Raising a lower bound a few operators at a time: 5 electrons in 4 orbitals of O=CH···H···SH with H1 1.15 Å from C and 2.03 Å from S, with one electron removed

The reacting complex O=CH···H···SH, with H1 1.15 Å from C and 2.03 Å from S, in a straight line. We keep 5 electrons in 4 delocalized ROHF/6-31G* orbitals of the doublet, named by their main parts, and freeze the other 28. Filled in the mean field: 1 = s(S) + σ(H1–C), 2 = s(S) − σ(H1–C). Half filled: 3 = p(S). Empty: 4 = σ*(H1–C).

Let a_p and b_p remove an up and a down electron from orbital p, and E_pq = a_p†a_q + b_p†b_q. Then H = Σ h_pq E_pq + ½ Σ (pq|rs) (E_pq E_rs − δ_qr E_ps) is defined by these rounded integrals, with h_pq = h_qp and (pq|rs) = (qp|rs) = (rs|pq). Any others are set to zero. That can drop small repulsion integrals, apart from their mean field, which we add to h. With that and the rounding, this H is only a model of the active space. Energies are in millihartree.
h11 = −2219, h22 = −2083, h33 = −1765, h44 = −1206, h12 = −19, h13 = 98, h14 = −32, h23 = 12, h24 = 119, h34 = −14
(11|11) = 447, (11|22) = 369, (11|33) = 412, (11|44) = 337, (22|22) = 500, (22|33) = 305, (22|44) = 526, (33|33) = 455, (33|44) = 266, (44|44) = 628
(12|12) = 144, (13|13) = 74, (14|14) = 41, (23|23) = 41, (24|24) = 119, (34|34) = 22
(11|12) = 57, (11|13) = −31, (11|23) = 4, (11|24) = −43, (11|34) = 27, (22|12) = −108, (22|13) = 3, (22|14) = 9, (22|23) = −53, (22|24) = −5, (22|34) = −26, (33|12) = 83, (33|13) = −18, (33|14) = 2, (33|23) = 34, (33|24) = −33, (33|34) = 44, (44|12) = −168, (44|13) = −12, (44|14) = 23, (44|23) = −77, (44|24) = −13, (44|34) = −48
(12|14) = −14, (12|23) = 56, (12|24) = −11, (12|34) = 43, (13|23) = 27, (13|24) = 28, (13|34) = −3, (14|23) = 9, (14|24) = −62, (14|34) = 7, (23|24) = −12, (23|34) = 19, (24|34) = −25

Here we take one electron away, and keep the same orbitals and geometry.

E₀ is the lowest energy of this finite-basis H for N↑ = 2 up and N↓ = 2 down electrons. Write u_p = a_p†a_p and d_p = b_p†b_p for the occupations. ⟨H⟩ is linear in the moments, the expectation values of normal-ordered products, which make up the reduced density matrices (RDMs). As H is real, we can take the state to be real, so that a product and its adjoint have the same moment. We also average every state over exchanging up and down, so that ⟨d1⟩ = ⟨u1⟩ and so on. Minimizing ⟨H⟩ over all values of the moments that meet a chosen set of necessary conditions is a semidefinite program, and gives a lower bound (the variational 2-RDM method, or bootstrap).

The N-representability conditions that we impose are:
- Sum rules: ⟨(N↑ − 2)X⟩ = ⟨(N↓ − 2)X⟩ = 0, where X is 1, a_p†a_q or b_p†b_q.
- Box bounds: a product of occupations has a moment between 0 and 1, and any other moment is within ±0.5.
- ⟨A†A⟩ ≥ 0 for each single operator A that is a product of one or two creators or annihilators.
- The square O†O has ⟨O†O⟩ ≥ 0 for every real combination O of the operators in a chosen basis, so that their moment matrix ⟨A†B⟩ is positive semidefinite. It has a block for each way of changing N↑ and N↓, up to exchanging them: a†a (with b†b and 1), a†b, aa, ba, a†a†, a†b†, a and a†. Complete blocks give the P (pair), Q (hole pair) and G (particle–hole) conditions.

This H is small enough to diagonalize, so we do that first. To make a trial state, we take the main kets of the exact lowest state, and optimize and round their amplitudes. This trial state, which we don't normalize, gives an upper bound. In its kets, pq creates the singlet pair a_p†b_q† + a_q†b_p†, and pp creates a_p†b_p†.
ψ = 200|11 22⟩ + 19|11 23⟩ − 14|22 33⟩ − 13|11 33⟩ − 13|11 44⟩ − 8|13 22⟩ − 7|11 24⟩ + 7|12 33⟩ − 7|12 44⟩ − 4|22 44⟩ + 2|11 34⟩ + 2|12 34⟩ − 2|13 24⟩ + 2|33 44⟩
Its energy is U ≈ −6503.782, and its correlation energy, counted from the determinant of its most occupied natural orbitals, is 25. The orbitals hold 1.98, 1.96, 0.04 and 0.02 electrons. By the gap we mean U minus the lower bound, and by a gain or loss a rise or fall of the lower bound. We also solve with complete blocks beforehand, and use that bound and E₀ to judge our progress and decide when to stop.

We start from 53 operators, and add 4 by a quick search that, after each solve, takes the candidate with the highest estimated gain per operator. That gives this basis:
Complete blocks: a, a†
Block a†a: all but a2†a1, a3†a2, a4†a1, a4†a3, b1†b2, b1†b4, b2†b1, b2†b3, b3†b2, b3†b4, b4†b1 and b4†b3
Block a†b: a1†b1, a1†b3, a2†b2, a2†b4, a3†b1, a3†b3, a4†b2, a4†b4
Block aa: a3a1, a4a2
Block ba: b1a1, b3a1, b2a2, b4a2, b1a3, b3a3, b2a4, b4a4
Block a†a†: a1†a3†, a2†a4†
Block a†b†: a1†b1†, a1†b3†, a2†b2†, a2†b4†, a3†b1†, a3†b3†, a4†b2†, a4†b4†
The bound is then −6581.4.

At each step we look for single operators or small groups that would rule out the current minimizer, and shortlist them, mainly by cheap estimates that use ψ. We try each candidate by solving again, and keep the one that raises the bound most per operator. Those that we show or work through are picked afterwards: the winner, and a sample that favours large gains and violations. Choices are made before rounding, and ties or very near ties are broken arbitrarily. Gains, losses and computed bounds follow from the rounded gaps, so a very small gain or loss shows as zero. Moments, matrix entries, weights and other diagnostics are each rounded from unrounded values, so they can disagree in the last digits, or show as zero when small. Numbers are computed in floating point unless they are called proved. Proved bounds are rounded outwards, and the windows between them come from the printed numbers, as do percentages. By the minimizer we mean the optimal moments, taken near their analytic centre if they aren't unique.

In tables, O combines the new operators, and perhaps some already in the basis, so that its square has a negative average at the minimizer.

Steps 1 to 7, showing only what we keep:
step | gap | add | O | ⟨O†O⟩ | in ψ | gain
1 | 77.6 | a2†a1 | d4 − 0.9 b2†b4 − 0.8 a2†a1 − 0.6 a1†a2 − 0.5 d3 | −0.10 | 0.027 | 30.6
2 | 47.0 | a3†b2 | a1†b3 − 0.5 a2†b2 − 0.3 a3†b2 | −0.075 | 0.051 | 17.0
3 | 30.0 | b4†b1 | a2†a4 − 0.8 a1†a4 − 0.2 b4†b1 + 0.2 b4†b2 | −0.039 | 0.036 | 9.4
4 | 20.61 | b4†b3 | a2†a4 − 0.7 b4†b3 | −0.055 | 0.028 | 5.35
5 | 15.26 | b3†b2 | a1†a4 − 0.6 a2†a4 + 0.3 a2†a3 − 0.14 b4†b2 + 0.1 b3†b2 + 0.1 b4†b1 | −0.0076 | 0.014 | 2.19
6 | 13.07 | a4a1 | a4a2 − 0.8 a4a1 | −0.010 | 0.0013 | 2.92
7 | 10.15 | b1†b2 | b1†b2 + 0.9 a1†a2 + 0.7 a3†a4 − 0.4 u4 | −0.0088 | 0.017 | 2.03

The dual solution is a certificate: it writes ⟨H⟩ as the bound plus nonnegative terms, such as weighted squares. A term's slack is its value in ψ, so the slacks add up to the gap and show where the bound, or ψ, falls short. In a tight certificate, an operator's square can therefore have a large weight only if the operator nearly annihilates ψ. A certificate's split into squares isn't unique, so squares that we quote in different places can come from different splits. If a square averages to −v at the minimizer, forcing it up to zero should raise the bound by about kv²/2, where k is its stiffness. A new operator often gains more than that, since it allows other squares too. One extra solve gives the stiffness of every square: 1/k = gᵀ(∇²Φ)⁻¹g, where g is the gradient of that average with respect to the independent moments, and Φ = −μ Σ log det is the interior-point solver's barrier, summed over the blocks and scalar inequalities, at the central path's point with μ = gap/200.

Step 8. The gap is 8.12. We try 39 candidates, and show 8.
Terms with most slack, taking at most one from each block: the square of d3 + 0.79 a1†a2 + 0.79 d1 − 2.29 + … with weight 349 has 2.9; the square of a1†b3 − 0.86 a2†b2 + 0.62 a1†b1 + 0.37 a3†b3 + … with weight 132 has 0.7.
add | lowest eigenvector of the enlarged matrix | eigenvalue −v | eigenvector's square in ψ | k | kv²/2 | gain
b2†b1 | 0.5 b2†b1 + 0.4 a2†a4 + 0.4 a2†a3 − 0.3 a1†a4 + … | −0.0072 | 0.0034 | 22000 | 0.57 | 1.19
a1†b4 | 0.7 a1†b4 + 0.4 a1†b3 − 0.4 a2†b2 + 0.2 a3†b3 + … | −0.010 | 0.0024 | 7200 | 0.36 | 0.55
a3†b4 | 0.7 a3†b4 − 0.4 a4†b4 − 0.3 a1†b3 + 0.3 a2†b4 + … | −0.0029 | 0.0027 | 8800 | 0.04 | 0.05
a3a2 | 0.8 a4a2 − 0.5 a4a1 − 0.3 a3a2 + 0.04 a3a1 | −0.00086 | 0.00031 | 240000 | 0.09 | 0.30
b2a1 | 0.9 b4a4 − 0.4 b3a3 − 0.2 b1a3 − 0.09 b2a1 + … | −0.0048 | 0.0027 | 38000 | 0.44 | 0.36
b1a2 | 0.9 b4a4 − 0.4 b3a3 − 0.2 b3a1 − 0.09 b1a2 + … | −0.0048 | 0.0027 | 38000 | 0.44 | 0.36
b4a3 | 0.6 b4a4 − 0.5 b4a2 + 0.4 b4a3 − 0.2 b2a4 + … | −0.0020 | 0.00085 | 16000 | 0.03 | 0.05
a1†b2† | 0.7 a1†b2† − 0.6 a2†b2† + 0.4 a1†b1† − 0.2 a4†b2† + … | −0.0067 | 0.0011 | 16000 | 0.36 | 0.49
We keep b2†b1, which moves an electron from s(S) + σ(H1–C) to s(S) − σ(H1–C). Since b2†b1 puts an electron into the nearly full s(S) − σ(H1–C), it nearly annihilates ψ, and its square averages to only 0.021 there. The new certificate has b2†b1 in the square of a2†a3 + 0.99 d3 + 0.58 b2†b1 − 2.51 + …, with weight 140, and its cross terms with b2†b1 supply 163 of the coefficient 224 of ⟨a1†b2†b3a2⟩ in ⟨H⟩.

Step 9. The gap is 6.93. We try 39 candidates, and show 9.
The minimizer has ⟨u3⟩ = 0.038 (0.022 in ψ). For A = a3†b1† and B = a3†b2†,
⟨A†A⟩ = 1 − ⟨u1⟩ − ⟨u3⟩ + ⟨u1d3⟩ = 0.0030
⟨A†B⟩ = −⟨a1†a2⟩ + ⟨d3a1†a2⟩ = −0.0118, ⟨B†B⟩ = 1 − ⟨u2⟩ − ⟨u3⟩ + ⟨u2d3⟩ = 0.025
So O = A + 0.4B has ⟨O†O⟩ = −0.0024, against 0.00068 in ψ.
Adding a3†b2† would give the enlarged matrix the lowest eigenvalue −0.0035, whose eigenvector's square has stiffness 39000, which suggests a gain of 0.24. It gains 0.39.
Other candidates:
add | eigenvector | −v | in ψ | k | kv²/2 | gain
b1†b4 | 0.7 b1†b4 + 0.5 a1†a4 − 0.3 a3†a4 − 0.3 a2†a4 + … | −0.0032 | 0.0019 | 41000 | 0.21 | 0.27
a4†b1 | 0.7 a2†b4 − 0.5 a3†b3 + 0.4 a2†b2 + 0.06 a4†b1 + … | −0.0024 | 0.0020 | 89000 | 0.26 | 0.27
a1†b2† | 0.7 a1†b2† − 0.6 a2†b2† + 0.4 a1†b1† − 0.1 a2†b4† + … | −0.0059 | 0.00069 | 34000 | 0.59 | 0.62
a1†b2†, a2†b1† | 0.6 a1†b2† + 0.6 a2†b1† − 0.5 a2†b2† + 0.3 a1†b1† + … | −0.012 | 0.0014 | 12000 | 0.86 | 1.10
a1†b2†, a2†b1†, a3†b4† | 0.6 a1†b2† + 0.6 a2†b1† − 0.4 a2†b2† + 0.4 a1†b1† + … | −0.013 | 0.0018 | 11000 | 0.93 | 1.71
a1†b2†, a2†b1†, a4†b3† | 0.6 a2†b1† + 0.6 a1†b2† − 0.4 a2†b2† + 0.4 a1†b1† + … | −0.013 | 0.0018 | 11000 | 0.93 | 1.71
a3†b4† | 0.8 a1†b1† + 0.5 a1†b3† − 0.3 a2†b2† + 0.03 a3†b4† + … | −0.00052 | 0.0012 | 32000 | <0.01 | 0.02
a4†b1† | 0.6 a1†b3† − 0.5 a3†b1† + 0.4 a2†b2† + 0.2 a4†b1† + … | −0.00036 | 0.0021 | 80000 | 0.01 | 0.05
We keep a1†b2†, which puts a pair into s(S) + σ(H1–C) and s(S) − σ(H1–C). Since a1†b2† puts an electron into the nearly full s(S) + σ(H1–C), it nearly annihilates ψ, and its square averages to only 0.0029 there. The new certificate has a1†b2† in the square of a2†b2† − 0.91 a1†b2† − 0.36 a1†b1† + 0.2 a1†b3† + …, with weight 100, and its cross terms with a1†b2† supply 36 of the coefficient 48 of ⟨a2†a3⟩ in ⟨H⟩.

Step 10. The gap is 6.31. We try 37 candidates, and show 9.
The minimizer has ⟨u1d1⟩ = 0.980 (0.986 in ψ) and ⟨a1†b1†b3a3⟩ = −0.090 (−0.068 in ψ; coefficient 148 in ⟨H⟩, counting every term with this moment). For A = a1†b1†, B = a1†b2†, C = a3†b3† and D = a3†b4†,
⟨A†A⟩ = 1 − 2⟨u1⟩ + ⟨u1d1⟩ = 0.01072
⟨A†B⟩ = −⟨a1†a2⟩ + ⟨d1a1†a2⟩ = −0.00072, ⟨B†B⟩ = 1 − ⟨u1⟩ − ⟨u2⟩ + ⟨u1d2⟩ = 0.0078
⟨A†C⟩ = ⟨a1†b1†b3a3⟩ = −0.0902, ⟨B†C⟩ = ⟨a1†b2†b3a3⟩ = −0.0198, ⟨C†C⟩ = 1 − 2⟨u3⟩ + ⟨u3d3⟩ = 0.946
⟨A†D⟩ = ⟨a1†b1†b4a3⟩ = −0.0309, ⟨B†D⟩ = ⟨a1†b2†b4a3⟩ = −0.030, ⟨C†D⟩ = −⟨a3†a4⟩ + ⟨d3a3†a4⟩ = 0.005, ⟨D†D⟩ = 1 − ⟨u3⟩ − ⟨u4⟩ + ⟨u3d4⟩ = 0.96
So O = A + 0.5B + 0.1C + 0.05D has ⟨O†O⟩ = −0.00075, against 0.0018 in ψ.
Adding a3†b4† would give eigenvalue −0.0018 and stiffness 120000, so we expect 0.19. It gains 0.25.
Other candidates:
add | eigenvector | −v | in ψ | k | kv²/2 | gain
a1†b4 | 0.7 a1†b4 + 0.4 a1†b3 − 0.4 a2†b2 + 0.3 a3†b3 + … | −0.0026 | 0.0022 | 21000 | 0.07 | 0.15
a3a2 | 0.8 a4a2 − 0.5 a4a1 − 0.3 a3a2 + … | −0.0012 | 0.00032 | 280000 | 0.20 | 0.49
b2a3 | 0.7 b4a2 + 0.5 b3a3 − 0.4 b2a4 + 0.1 b2a3 + … | −0.00017 | 0.0019 | 320000 | <0.01 | 0.02
b1a4 | 0.8 b2a4 − 0.5 b1a4 + 0.2 b4a2 − 0.2 b4a4 + … | −0.0022 | 0.00062 | 78000 | 0.19 | 0.24
a2†b1† | 0.6 a1†b2† + 0.6 a2†b1† − 0.4 a2†b2† + 0.4 a1†b1† + … | −0.0041 | 0.0016 | 51000 | 0.43 | 0.48
a2†b1†, a2†b3†, a3†b2† | 0.5 a1†b2† + 0.5 a2†b1† + 0.4 a2†b3† + 0.4 a3†b2† + … | −0.0076 | 0.0014 | 15000 | 0.43 | 1.41
a2†b3† | 0.7 a1†b3† + 0.5 a2†b3† + 0.4 a1†b2† − 0.2 a2†b2† + … | −0.0035 | 0.00057 | 55000 | 0.34 | 0.61
a3†b2† | 0.8 a3†b1† + 0.5 a3†b2† + 0.3 a1†b2† − 0.2 a2†b2† + … | −0.0032 | 0.00042 | 61000 | 0.31 | 0.57
We keep a2†b3†, which puts a pair into s(S) − σ(H1–C) and p(S).

Step 11. The gap is 5.70. We try 36 candidates, and show 8.
The off-diagonal moments that lower the minimizer's energy most, relative to ψ, are ⟨a1†b2†b4a4⟩ = 0.055 (0.034 in ψ; coefficient −248 in ⟨H⟩), ⟨a1†b1†b3a3⟩ = −0.084 (−0.068 in ψ; coefficient 148 in ⟨H⟩) and ⟨d2a2†a3⟩ = 0.102 (0.092 in ψ; coefficient −212 in ⟨H⟩).
The minimizer has ⟨u2a3†a4⟩ = 0.0022 (−0.0003 in ψ; coefficient −56 in ⟨H⟩), ⟨u1u4⟩ = 0.0047 (0.0069 in ψ), ⟨u2u3⟩ = 0.009, ⟨u2u4⟩ = 0.0010, ⟨u4a1†a2⟩ = 0.0022 and ⟨a1†a4†a3a2⟩ = −0.0043. For O = a4a2 − 0.7 a4a1 − 0.5 a3a2,
⟨O†O⟩ = ⟨u2u4⟩ + 0.49⟨u1u4⟩ + 0.25⟨u2u3⟩ − 1.4⟨u4a1†a2⟩ − ⟨u2a3†a4⟩ + 0.7⟨a1†a4†a3a2⟩ = 0.0010 + 0.0023 + 0.0023 − 0.0031 − 0.0022 − 0.0030 = −0.0027, against 0.00066 in ψ.
Adding a3a2 would give eigenvalue −0.0015 and stiffness 220000, so we expect 0.25. It gains 0.55.
Other candidates:
add | eigenvector | −v | in ψ | k | kv²/2 | gain
b3†b4 | 0.5 b3†b4 + 0.4 b1†b2 + 0.4 a2†a3 − 0.3 d4 + … | −0.0013 | 0.0021 | 180000 | 0.15 | 0.42
a1†b2 | 0.6 a1†b1 − 0.6 a4†b4 − 0.4 a2†b2 − 0.3 a1†b2 + … | −0.00069 | 0.0035 | 79000 | 0.02 | 0.04
a4a3 | 0.9 a4a2 − 0.4 a4a1 + 0.2 a4a3 | −0.00025 | 0.00027 | 2500000 | 0.08 | 0.19
b1a2 | 0.8 b4a4 − 0.4 b3a3 + 0.3 b2a4 − 0.07 b1a2 + … | −0.0024 | 0.0013 | 85000 | 0.24 | 0.28
a1†b4† | 0.6 a1†b3† + 0.4 a2†b3† + 0.4 a1†b2† + 0.2 a1†b4† + … | −0.00062 | 0.00059 | 120000 | 0.02 | 0.08
a2†b1† | 0.6 a2†b1† + 0.6 a1†b2† + 0.4 a1†b1† − 0.3 a2†b2† + … | −0.0038 | 0.0011 | 50000 | 0.36 | 0.54
a2†b1†, a3†b4† | 0.6 a1†b2† + 0.5 a2†b1† + 0.5 a1†b1† − 0.2 a2†b2† + … | −0.0057 | 0.0019 | 44000 | 0.71 | 1.22
We keep a2†b1† and a3†b4†.

Step 12. The gap is 4.48. We try 34 candidates, and show 9.
Slack in each block or other part of the certificate, leaving out any that rounds to zero: a†a 2.69, a†b 0.31, aa 0.37, ba 0.38, a†b† 0.73.
The minimizer has ⟨u2u4⟩ = 0.00128 (0.0017 in ψ), ⟨u1u4⟩ = 0.0055 (0.0069 in ψ), ⟨u4a2†a3⟩ = −0.00047 (0.0000 in ψ; coefficient −208 in ⟨H⟩), ⟨u3u4⟩ = 0.0033, ⟨u4a1†a2⟩ = 0.00266 and ⟨u4a1†a3⟩ = 0.0010. For O = a4a2 − 0.5 a4a1 + 0.3 a4a3,
⟨O†O⟩ = ⟨u2u4⟩ + 0.25⟨u1u4⟩ + 0.09⟨u3u4⟩ − ⟨u4a1†a2⟩ + 0.6⟨u4a2†a3⟩ − 0.3⟨u4a1†a3⟩ = 0.00128 + 0.00138 + 0.00030 − 0.00266 − 0.00028 − 0.00030 = −0.00028, against 0.00034 in ψ.
Adding a4a3 would give eigenvalue −0.00021 and stiffness 2200000, so we expect 0.05. It gains 0.14.
Other candidates:
add | eigenvector | −v | in ψ | k | kv²/2 | gain
b1†b4 | 0.7 b1†b4 + 0.6 a1†a4 − 0.4 a2†a4 − 0.2 a2†a3 + … | −0.0021 | 0.0011 | 81000 | 0.18 | 0.24
a4†b1 | 0.6 a2†b4 − 0.5 a1†b3 − 0.5 a3†b3 + 0.04 a4†b1 + … | −0.0011 | 0.00090 | 100000 | 0.06 | 0.08
a3a2 | 0.8 a4a2 − 0.5 a4a1 − 0.4 a3a2 − 0.04 a3a1 | −0.0014 | 0.00021 | 250000 | 0.25 | 0.54
b4a1, b3a2, b1a4 | 0.6 b4a1 + 0.5 b1a4 − 0.5 b4a2 − 0.3 b2a4 + … | −0.0039 | 0.0016 | 39000 | 0.30 | 0.47
b1a2 | 0.8 b4a4 − 0.5 b3a3 − 0.3 b3a1 − 0.05 b1a2 + … | −0.0014 | 0.00093 | 150000 | 0.15 | 0.15
b4a3 | 0.7 b3a3 + 0.5 b2a4 − 0.4 b4a2 + 0.2 b4a3 + … | −0.00018 | 0.0017 | 210000 | <0.01 | 0.01
a1†b4† | 0.7 a1†b3† + 0.5 a1†b4† + 0.4 a2†b3† + 0.3 a3†b1† + … | −0.0020 | 0.00088 | 90000 | 0.18 | 0.36
a3†b2† | 0.5 a3†b2† + 0.5 a3†b1† + 0.5 a2†b3† + 0.4 a1†b3† + … | −0.0022 | 0.0011 | 54000 | 0.13 | 0.23
We keep a3a2, which takes a pair from s(S) − σ(H1–C) and p(S). The new certificate has a3a2 in the square of a4a2 − 0.51 a4a1 − 0.15 a3a2 + …, with weight 918.

Step 13. The gap is 3.94. We try 34 candidates, and show 10.
Terms with most slack: the square of d3 + 0.83 d1 + 0.75 u3 − 2.03 + … with weight 271 has 1.6; the square of a1†b1† + 0.45 a2†b1† + 0.44 a1†b2† + 0.42 a2†b2† + … with weight 250 has 0.33.
Off the diagonal, the energy is lowered most by ⟨a1†b2†b4a4⟩ = 0.048 (0.034 in ψ; coefficient −248 in ⟨H⟩), ⟨d2a2†a3⟩ = 0.099 (0.092 in ψ; coefficient −212 in ⟨H⟩), ⟨a1†b1†b3a3⟩ = −0.076 (−0.068 in ψ; coefficient 148 in ⟨H⟩) and ⟨a2†a4⟩ = −0.0319 (−0.0293 in ψ; coefficient 476 in ⟨H⟩).
The minimizer has ⟨a1†b4†b1a4⟩ = −0.0033 (−0.0002 in ψ; coefficient 82 in ⟨H⟩) and ⟨a1†b2†b4a4⟩ = 0.048 (0.034 in ψ; coefficient −248 in ⟨H⟩). For A = a1†a4, B = b1†b4, C = a4†a2 and D = b4†b2,
⟨A†A⟩ = ⟨u4⟩ − ⟨u1u4⟩ = 0.0046
⟨A†B⟩ = ⟨a1†b4†b1a4⟩ = −0.00331, ⟨B†B⟩ = ⟨u4⟩ − ⟨u1u4⟩ = 0.0046
⟨A†C⟩ = 0, ⟨B†C⟩ = ⟨a1†b2†b4a4⟩ = 0.048, ⟨C†C⟩ = ⟨u2⟩ − ⟨u2u4⟩ = 0.97
⟨A†D⟩ = ⟨a1†b2†b4a4⟩ = 0.048, ⟨B†D⟩ = 0, ⟨C†D⟩ = ⟨a2†b4†b2a4⟩ = 0.00, ⟨D†D⟩ = ⟨u2⟩ − ⟨u2u4⟩ = 0.97
So O = A + B − 0.05C − 0.05D has ⟨O†O⟩ = −0.0022, against 0.0014 in ψ.
Adding b1†b4 would give eigenvalue −0.0027 and stiffness 61000, so we expect 0.22. It gains 0.22.
Other candidates:
add | eigenvector | −v | in ψ | k | kv²/2 | gain
b2†b3 | 0.5 a2†a3 + 0.5 b2†b3 − 0.3 a1†a4 + 0.3 u3 + … | −0.0018 | 0.0013 | 66000 | 0.11 | 0.17
b3†b4 | 0.5 a2†a3 + 0.4 b3†b4 + 0.3 b1†b2 + 0.3 d3 + … | −0.00085 | 0.0015 | 310000 | 0.11 | 0.25
a2a1 | 0.9 a4a2 − 0.4 a4a1 + 0.2 a3a1 − 0.04 a2a1 + … | −0.00057 | 0.00018 | 240000 | 0.04 | 0.11
b2a1 | 0.8 b4a4 − 0.5 b3a3 − 0.3 b1a3 − 0.06 b2a1 + … | −0.0016 | 0.0011 | 96000 | 0.12 | 0.15
b2a1, b1a2, b4a3 | 0.7 b4a4 − 0.6 b3a3 − 0.3 b4a3 + 0.2 b4a2 + … | −0.0042 | 0.00053 | 33000 | 0.29 | 0.61
b2a1, b1a2, b3a4 | 0.7 b4a4 − 0.6 b3a3 − 0.3 b3a4 + 0.2 b2a4 + … | −0.0042 | 0.00053 | 33000 | 0.29 | 0.61
b3a2 | 0.6 b3a3 − 0.5 b4a4 + 0.3 b2a4 + 0.2 b3a2 + … | −0.00047 | 0.0019 | 87000 | 0.01 | 0.04
b4a3 | 0.9 b3a3 + 0.3 b4a3 − 0.2 b4a2 + 0.2 b1a3 + … | −0.00046 | 0.0018 | 110000 | 0.01 | 0.03
a3†b2† | 0.5 a3†b1† + 0.5 a3†b2† + 0.5 a2†b3† + 0.4 a1†b3† + … | −0.0016 | 0.00091 | 61000 | 0.08 | 0.13
We keep b3†b4, which moves an electron from σ*(H1–C) to p(S).

Step 14. The gap is 3.69. We try 33 candidates, and show 7.
The minimizer has ⟨u3⟩ = 0.029 (0.022 in ψ). For A = a3†b1†, B = a3†b2†, C = a2†b3† and D = a3†b3†,
⟨A†A⟩ = 1 − ⟨u1⟩ − ⟨u3⟩ + ⟨u1d3⟩ = 0.00373
⟨A†B⟩ = −⟨a1†a2⟩ + ⟨d3a1†a2⟩ = −0.00745, ⟨B†B⟩ = 1 − ⟨u2⟩ − ⟨u3⟩ + ⟨u2d3⟩ = 0.0166
⟨A†C⟩ = ⟨a1†b3†b2a3⟩ = −0.00506, ⟨B†C⟩ = ⟨a2†b3†b2a3⟩ = 0.0072, ⟨C†C⟩ = 1 − ⟨u2⟩ − ⟨u3⟩ + ⟨u2d3⟩ = 0.0166
⟨A†D⟩ = −⟨a1†a3⟩ + ⟨d3a1†a3⟩ = 0.0397, ⟨B†D⟩ = −⟨a2†a3⟩ + ⟨d3a2†a3⟩ = −0.0998, ⟨C†D⟩ = −⟨a2†a3⟩ + ⟨d3a2†a3⟩ = −0.100, ⟨D†D⟩ = 1 − 2⟨u3⟩ + ⟨u3d3⟩ = 0.96
So O = A + 0.7B + 0.5C + 0.08D has ⟨O†O⟩ = −0.0011, against 0.0025 in ψ.
Adding a3†b2† would give eigenvalue −0.0018 and stiffness 52000, so we expect 0.08. It gains 0.14.
Other candidates:
add | eigenvector | −v | in ψ | k | kv²/2 | gain
b1†b4 | 0.7 b1†b4 + 0.7 a1†a4 − 0.3 a2†a4 + 0.1 a1†a3 + … | −0.0029 | 0.0011 | 71000 | 0.30 | 0.28
b2†b3 | 0.5 a2†a3 + 0.5 b2†b3 + 0.2 u3 + 0.2 b1†b2 + … | −0.0021 | 0.0017 | 83000 | 0.18 | 0.24
a4†b1 | 0.6 a2†b4 − 0.5 a3†b3 − 0.5 a1†b3 + 0.04 a4†b1 + … | −0.0011 | 0.00073 | 120000 | 0.07 | 0.09
a4†b3 | 0.7 a4†b4 − 0.6 a1†b1 + 0.3 a2†b2 + 0.1 a4†b3 + … | −0.00016 | 0.0024 | 310000 | <0.01 | 0.01
b2a1, b1a2, b4a3 | 0.7 b4a4 − 0.6 b3a3 − 0.3 b4a3 + 0.2 b4a2 + … | −0.0048 | 0.00060 | 37000 | 0.43 | 0.89
b1a2, b3a4 | 0.6 b3a3 − 0.5 b4a4 + 0.4 b3a4 − 0.3 b2a4 + … | −0.0031 | 0.0016 | 73000 | 0.35 | 0.51
We keep b2a1, b1a2 and b4a3. The new certificate has b2a1 in the square of b4a4 − 0.51 b3a3 − 0.29 b4a3 − 0.07 b2a1 + …, with weight 301, and its cross terms with b2a1 supply −41 of the coefficient −248 of ⟨a1†b2†b4a4⟩ in ⟨H⟩.

Step 15. The gap is 2.801. We try 29 candidates, and show 10.
Slack by part: a†a 1.50, a†b 0.37, aa 0.17, ba 0.39, a†b† 0.37.
Terms with most slack: the square of d3 + 0.81 u1 + 0.8 a2†a3 − 1.65 + … with weight 175 has 0.7; the square of a4†b4 + 0.76 a2†b2 − 0.52 a3†b3 − 0.4 a1†b1 + … with weight 85 has 0.34.
Off the diagonal, the energy is lowered most by ⟨a1†b2†b4a4⟩ = 0.042 (0.034 in ψ; coefficient −248 in ⟨H⟩), ⟨d2a2†a3⟩ = 0.099 (0.092 in ψ; coefficient −212 in ⟨H⟩), ⟨a2†a4⟩ = −0.0315 (−0.0293 in ψ; coefficient 476 in ⟨H⟩) and ⟨a1†b1†b3a3⟩ = −0.075 (−0.068 in ψ; coefficient 148 in ⟨H⟩).
add | eigenvector | −v | in ψ | k | kv²/2 | gain
a4†a1 | 0.6 b2†b4 − 0.5 a1†a4 + 0.4 a2†a3 − 0.04 a4†a1 + … | −0.00089 | 0.00072 | 370000 | 0.15 | 0.248
b1†b4 | 0.6 b1†b4 + 0.5 a1†a4 − 0.4 a2†a4 − 0.3 a2†a3 + … | −0.0011 | 0.0010 | 180000 | 0.11 | 0.132
a1†b2, a2†b1 | 0.6 a4†b4 + 0.6 a1†b2 + 0.4 a2†b1 − 0.2 a3†b3 + … | −0.0022 | 0.0013 | 40000 | 0.10 | 0.109
a2a1 | 0.9 a4a2 − 0.4 a4a1 + 0.3 a3a1 − 0.04 a2a1 + … | −0.00051 | 0.00021 | 240000 | 0.031 | 0.081
b4a1 | 0.7 b4a2 − 0.6 b4a1 − 0.3 b3a3 − 0.2 b4a3 + … | −0.0012 | 0.00069 | 180000 | 0.13 | 0.298
b4a1, b1a4 | 0.5 b4a1 + 0.5 b1a4 − 0.4 b4a2 − 0.4 b2a4 + … | −0.0029 | 0.0012 | 53000 | 0.22 | 0.508
b3a2 | 0.7 b4a4 − 0.5 b3a3 − 0.3 b4a3 − 0.3 b3a2 + … | −0.00031 | 0.00065 | 270000 | 0.013 | 0.038
b2a3, b1a4 | 0.6 b2a4 − 0.6 b1a4 − 0.3 b2a3 − 0.3 b3a3 + … | −0.0018 | 0.00082 | 120000 | 0.19 | 0.514
b1a4 | 0.7 b2a4 − 0.6 b1a4 − 0.3 b3a3 + 0.1 b4a2 + … | −0.0011 | 0.00061 | 220000 | 0.13 | 0.285
a3†b2† | 0.5 a3†b1† + 0.5 a3†b2† + 0.5 a2†b3† + 0.4 a1†b3† + … | −0.0013 | 0.0010 | 83000 | 0.070 | 0.119
We keep b4a1, which takes a pair from s(S) + σ(H1–C) and σ*(H1–C).

Step 16. The gap is 2.503. We try 27 candidates, and show 9.
add | eigenvector | −v | in ψ | k | kv²/2 | gain
a3†a2 | 0.5 u2 − 0.4 d2 + 0.4 a3†a4 + 0.1 a3†a2 + … | −0.0015 | 0.0033 | 41000 | 0.046 | 0.160
a4†a1, b1†b4 | 0.5 b1†b4 + 0.5 a1†a4 − 0.4 a2†a3 − 0.4 b2†b4 + … | −0.0022 | 0.00081 | 120000 | 0.29 | 0.351
a4†a3 | 0.4 a3†a4 + 0.4 d1 − 0.3 b3†b4 + 0.3 a4†a3 + … | −0.0011 | 0.0037 | 45000 | 0.027 | 0.078
b1†b4 | 0.6 b1†b4 + 0.5 a1†a4 − 0.5 a2†a4 − 0.3 a2†a3 + … | −0.0012 | 0.0010 | 220000 | 0.16 | 0.164
a1†b2, a2†b1 | 0.6 a4†b4 + 0.6 a1†b2 + 0.4 a2†b1 − 0.2 a3†b3 + … | −0.0020 | 0.0013 | 64000 | 0.13 | 0.154
b1a4 | 0.6 b4a1 + 0.6 b1a4 − 0.4 b4a2 − 0.4 b2a4 + … | −0.0018 | 0.0016 | 130000 | 0.21 | 0.210
a1†b4† | 0.5 a2†b3† + 0.5 a1†b4† + 0.5 a1†b3† − 0.3 a2†b4† + … | −0.0012 | 0.0010 | 170000 | 0.12 | 0.173
a3†b2† | 0.5 a3†b1† + 0.5 a3†b2† + 0.5 a2†b3† + 0.4 a1†b3† + … | −0.00062 | 0.0011 | 140000 | 0.027 | 0.048
a4†b1† | 0.7 a2†b3† − 0.5 a4†b1† − 0.2 a2†b4† − 0.2 a3†b1† + … | −0.00078 | 0.0026 | 58000 | 0.018 | 0.033
We keep b1a4, which takes a pair from s(S) + σ(H1–C) and σ*(H1–C).

Step 17. The gap is 2.293. We try 26 candidates, and show 10.
The minimizer has ⟨a1†b4†b2a3⟩ = 0.00474 (0.0026 in ψ; coefficient 112 in ⟨H⟩), ⟨u1d4⟩ = 0.00456 (0.0067 in ψ), ⟨u2d2⟩ = 0.96, ⟨u2d3⟩ = 0.0154, ⟨u2d4⟩ = 0.0029, ⟨d4a1†a2⟩ = 0.00226, ⟨d2a2†a3⟩ = 0.098, ⟨d2a2†a4⟩ = −0.034, ⟨a1†b4†b2a2⟩ = 0.000 and ⟨a2†b3†b2a4⟩ = −0.00263. For O = b1a4 − 0.8 b2a4 − 0.7 b3a2 + 0.04 b2a2,
⟨O†O⟩ = ⟨u1d4⟩ + 0.64⟨u2d4⟩ + 0.49⟨u2d3⟩ + 0.0016⟨u2d2⟩ − 1.6⟨d4a1†a2⟩ − 1.4⟨a1†b4†b2a3⟩ + 0.08⟨a1†b4†b2a2⟩ + 1.12⟨a2†b3†b2a4⟩ − 0.064⟨d2a2†a4⟩ − 0.056⟨d2a2†a3⟩ = 0.01550 (diagonal) − 0.01651 (cross terms) = −0.00101, against 0.0038 in ψ.
Adding b3a2 would give eigenvalue −0.0018 and stiffness 92000, so we expect 0.15. It gains 0.202.
Gains from other candidates: a3†a2 → 0.202; b1†b4 → 0.035; b2†b3 → 0.132; a1†b4 and a4†b1 → 0.081; a4†b1 → 0.039; b2a3 → 0.222; a1†b4† → 0.137; a1†b4†, a3†b2† and a4†b1† → 0.267; a4†b3† → 0.026.
We keep b2a3, which takes a pair from s(S) − σ(H1–C) and p(S). To see why b2a3 and b2a2 go together, note that b2a3|11 23⟩ = b2a2|11 22⟩. These kets have amplitudes 19 and 200 in ψ, so they cancel in b2a3 − 0.095 b2a2. Its square averages to 0.0074 in ψ, against 0.016 for b2a3 alone. The new certificate has b2a3 in the square of b2a4 + 0.63 b4a4 − 0.58 b1a4 − 0.49 b2a3 + …, with weight 127, and its cross terms with b2a3 supply −79 of the coefficient −100 of ⟨a2†b3†b4a4⟩ in ⟨H⟩.

Step 18. The gap is 2.071. We try 26 candidates.
Off the diagonal, the energy is lowered most by ⟨a1†b2†b4a4⟩ = 0.040 (0.034 in ψ; coefficient −248 in ⟨H⟩), ⟨d2a2†a3⟩ = 0.097 (0.092 in ψ; coefficient −212 in ⟨H⟩), ⟨a1†a2†a4a3⟩ = −0.021 (−0.010 in ψ; coefficient 76 in ⟨H⟩) and ⟨a1†b2†b4a3⟩ = −0.027 (−0.019 in ψ; coefficient 112 in ⟨H⟩).
As a check, we then solve for each operator not yet in block a†a, with these gains: a3†a2 → 0.095; a4†a1 → 0.075; a4†a3 → 0.024; b1†b4 → 0.013; b2†b3 → 0.123.
And for each not yet in block a†b: a1†b2 → 0.001; a1†b4 → 0.049; a2†b1 → 0.009; a2†b3 → 0.008; a3†b4 → 0.006; a4†b1 → 0.045; a4†b3 → 0.012.
And for each not yet in block aa: a2a1 → 0.031; a4a3 → 0.043.
And for each not yet in block ba: b3a2 → 0.012; b3a4 → 0.069.
And for each not yet in block a†b†: a1†b4† → 0.032; a3†b2† → 0.022; a4†b1† → 0.012; a4†b3† → 0.031.
The best of these is also the best of our candidates. We keep b2†b3, which moves an electron from p(S) to s(S) − σ(H1–C).

Step 19. The gap is 1.948. We try 25 candidates, and show 9.
Slack by part: a†a 0.96, a†b 0.17, aa 0.13, ba 0.47, a†b† 0.22.
add | eigenvector | −v | in ψ | k | kv²/2 | gain
a3†a2 | 0.6 a1†a4 − 0.3 b2†b3 − 0.3 a2†a4 − 0.1 a3†a2 + … | −0.00053 | 0.0018 | 120000 | 0.017 | 0.075
a4†a1 | 0.5 b2†b4 − 0.4 a1†a4 + 0.4 a2†a4 − 0.03 a4†a1 + … | −0.00032 | 0.0012 | 620000 | 0.032 | 0.078
b1†b4 | 0.4 b1†b4 − 0.4 a2†a3 + 0.4 a3†a4 − 0.3 b2†b3 + … | −0.00022 | 0.0027 | 110000 | 0.003 | 0.008
a1†b4, a2†b3, a4†b1 | 0.5 a1†b3 + 0.5 a1†b4 − 0.5 a2†b4 + 0.4 a2†b3 + … | −0.0033 | 0.00086 | 15000 | 0.082 | 0.129
a1†b4, a4†b1 | 0.6 a2†b4 − 0.5 a1†b3 − 0.5 a1†b4 − 0.2 a3†b3 + … | −0.0023 | 0.00084 | 37000 | 0.10 | 0.123
a4†b3 | 0.7 a4†b4 + 0.5 a2†b2 − 0.4 a1†b3 + 0.1 a4†b3 + … | −0.00012 | 0.0014 | 690000 | 0.005 | 0.011
a4a3 | 0.9 a4a2 − 0.4 a4a1 + 0.2 a4a3 − 0.06 a3a2 + … | −0.00011 | 0.00018 | 5500000 | 0.033 | 0.070
b3a4 | 0.7 b3a3 − 0.5 b4a4 + 0.3 b3a4 + 0.3 b4a3 + … | −0.00031 | 0.00032 | 1000000 | 0.048 | 0.093
a3†b2† | 0.6 a3†b1† + 0.4 a2†b2† + 0.4 a3†b2† − 0.3 a1†b1† + … | −0.00011 | 0.00016 | 850000 | 0.005 | 0.015
We keep b3a4, which takes a pair from p(S) and σ*(H1–C). The new certificate has b3a4 in the square of b4a4 − 0.94 b3a3 + 0.57 b2a4 − 0.34 b3a4 + …, with weight 184, and its cross terms with b3a4 supply −126 of the coefficient −192 of ⟨d4a3†a4⟩ in ⟨H⟩.

Step 20. The gap is 1.855. We try 24 candidates, and show 8.
add | eigenvector | −v | in ψ | k | kv²/2 | gain
a4†a1 | 0.5 b2†b4 − 0.5 a1†a4 + 0.3 a2†a4 − 0.03 a4†a1 + … | −0.00035 | 0.0010 | 500000 | 0.031 | 0.083
a1†b4 | 0.6 a1†b3 + 0.5 a1†b4 + 0.4 a3†b3 − 0.4 a2†b4 + … | −0.00077 | 0.0014 | 76000 | 0.023 | 0.040
a1†b4, a2†b3, a4†b1 | 0.5 a1†b3 − 0.5 a2†b4 + 0.5 a1†b4 + 0.4 a2†b3 + … | −0.0031 | 0.00085 | 15000 | 0.072 | 0.115
a1†b4, a4†b1 | 0.6 a2†b4 − 0.6 a1†b3 − 0.5 a1†b4 − 0.2 a1†b1 + … | −0.0022 | 0.00083 | 39000 | 0.094 | 0.113
a4†b1 | 0.7 a1†b3 − 0.6 a2†b4 + 0.2 a3†b3 − 0.04 a4†b1 + … | −0.00086 | 0.00062 | 140000 | 0.052 | 0.065
a4†b3 | 0.6 a4†b4 + 0.5 a2†b2 − 0.5 a1†b3 + 0.1 a4†b3 + … | −0.000081 | 0.0013 | 810000 | 0.003 | 0.007
a4a3 | 0.9 a4a2 − 0.4 a4a1 + 0.2 a4a3 − 0.06 a3a2 + … | −0.00011 | 0.00017 | 5500000 | 0.033 | 0.069
b3a2 | 0.5 b3a2 − 0.5 b2a3 + 0.4 b4a1 − 0.4 b1a4 + … | −0.00038 | 0.0012 | 130000 | 0.009 | 0.015
We keep a4†a1, which moves an electron from s(S) + σ(H1–C) to σ*(H1–C).

Step 21. The gap is 1.772. We try 23 candidates, and show 10.
Terms with most slack: the square of a1†a4 − 0.71 u3 − 0.69 d1 + 1.36 + … with weight 106 has 0.43; the square of b2a4 − 0.72 b1a4 + 0.68 b4a2 − 0.51 b4a1 + … with weight 224 has 0.22; the square of a2†b2† − 0.55 a1†b2† − 0.53 a2†b1† + 0.33 a1†b1† + … with weight 330 has 0.19.
add | eigenvector | −v | in ψ | k | kv²/2 | gain
b1†b4 | 0.6 b1†b4 + 0.5 a1†a4 − 0.3 b2†b4 − 0.3 a2†a3 + … | −0.00048 | 0.00093 | 330000 | 0.038 | 0.069
a1†b2, a2†b1 | 0.7 a1†b2 + 0.5 a2†b1 + 0.4 a4†b4 − 0.3 a3†b3 + … | −0.0015 | 0.00067 | 41000 | 0.046 | 0.040
a1†b4, a2†b3, a4†b1 | 0.5 a1†b3 − 0.5 a2†b4 + 0.5 a1†b4 + 0.4 a2†b3 + … | −0.0032 | 0.00080 | 15000 | 0.077 | 0.117
a1†b4, a4†b1 | 0.6 a2†b4 − 0.6 a1†b3 − 0.5 a1†b4 − 0.2 a1†b1 + … | −0.0022 | 0.00076 | 37000 | 0.090 | 0.112
a4†b1 | 0.7 a1†b3 − 0.7 a2†b4 + 0.2 a3†b3 − 0.04 a4†b1 + … | −0.00089 | 0.00055 | 140000 | 0.055 | 0.066
a4a3 | 0.9 a4a2 − 0.4 a4a1 + 0.1 a4a3 − 0.08 a3a2 + … | −0.000071 | 0.00016 | 7500000 | 0.019 | 0.043
b3a2 | 0.5 b3a2 − 0.5 b2a3 + 0.4 b4a1 − 0.4 b1a4 + … | −0.00038 | 0.0012 | 140000 | 0.010 | 0.015
a1†b4† | 0.7 a1†b1† − 0.4 a1†b4† − 0.3 a3†b1† + 0.3 a1†b2† + … | −0.00049 | 0.00070 | 170000 | 0.020 | 0.038
a4†b1†, a4†b3† | 0.6 a1†b1† − 0.4 a4†b1† + 0.4 a1†b2† + 0.4 a2†b1† + … | −0.00058 | 0.0010 | 130000 | 0.022 | 0.062
a4†b3† | 0.5 a2†b1† + 0.5 a1†b2† + 0.4 a1†b1† + 0.04 a4†b3† + … | −0.00023 | 0.00021 | 350000 | 0.009 | 0.028
We keep b1†b4, which moves an electron from σ*(H1–C) to s(S) + σ(H1–C).

With 24 operators added, the bound is −6505.485 and the gap is 1.703. We stop here, because little is left to gain in this way.

To judge what completing one block would gain, we can add up kv²/2 over the negative eigenvectors that it would have at the last minimizer:
block | lowest eigenvalue | Σ kv²/2 | gain
a†a | −0.00031 | 0.007 | 0.014
a†b | −0.0038 | 0.23 | 0.275
aa | −0.00020 | 0.009 | 0.051
ba | −0.00040 | 0.013 | 0.021
a†a† | −0.00020 | 0.009 | 0.051
a†b† | −0.0010 | 0.058 | 0.093
Completing every block, which gives all of P, Q and G, would leave a gap of 1.326. Adding the T1 and T2 conditions as well, ⟨O†O + OO†⟩ ≥ 0 for every cubic O, would leave 0.195.

The sum-of-squares certificate for the conditions that we chose, rounded to rational numbers and verified in exact arithmetic, proves E₀ ≥ −6505.485. These are some of its main squares:
weight | operator | slack
574 | b4a4 + 0.21 b2a4 − 0.13 b4a3 − 0.12 b1a4 + … | 0.04
345 | a2†b2† − 0.46 a1†b2† − 0.44 a2†b1† + 0.41 a1†b1† + … | 0.18
278 | b3a3 + 0.21 b3a4 + 0.2 b4a3 − 0.13 b4a2 + … | 0.07
218 | a2†a4 + 0.83 b2†b4 − 0.55 a1†a4 − 0.33 b1†b4 + … | 0.07
176 | u3 + 0.68 b2†b3 + 0.55 a3†a4 − 0.58 + … | 0.19
139 | d3 + 0.63 b1†b2 + 0.53 b3†b4 − 0.99 + … | 0.33

With the trial state, we have proved −6505.485 ≤ E₀ ≤ −6503.781, a window of 1.704, or 6.8% of ψ's correlation energy. Our earlier diagonalization gave E₀ ≈ −6503.976, so the lower bound is off by 1.509 and the upper by 0.195.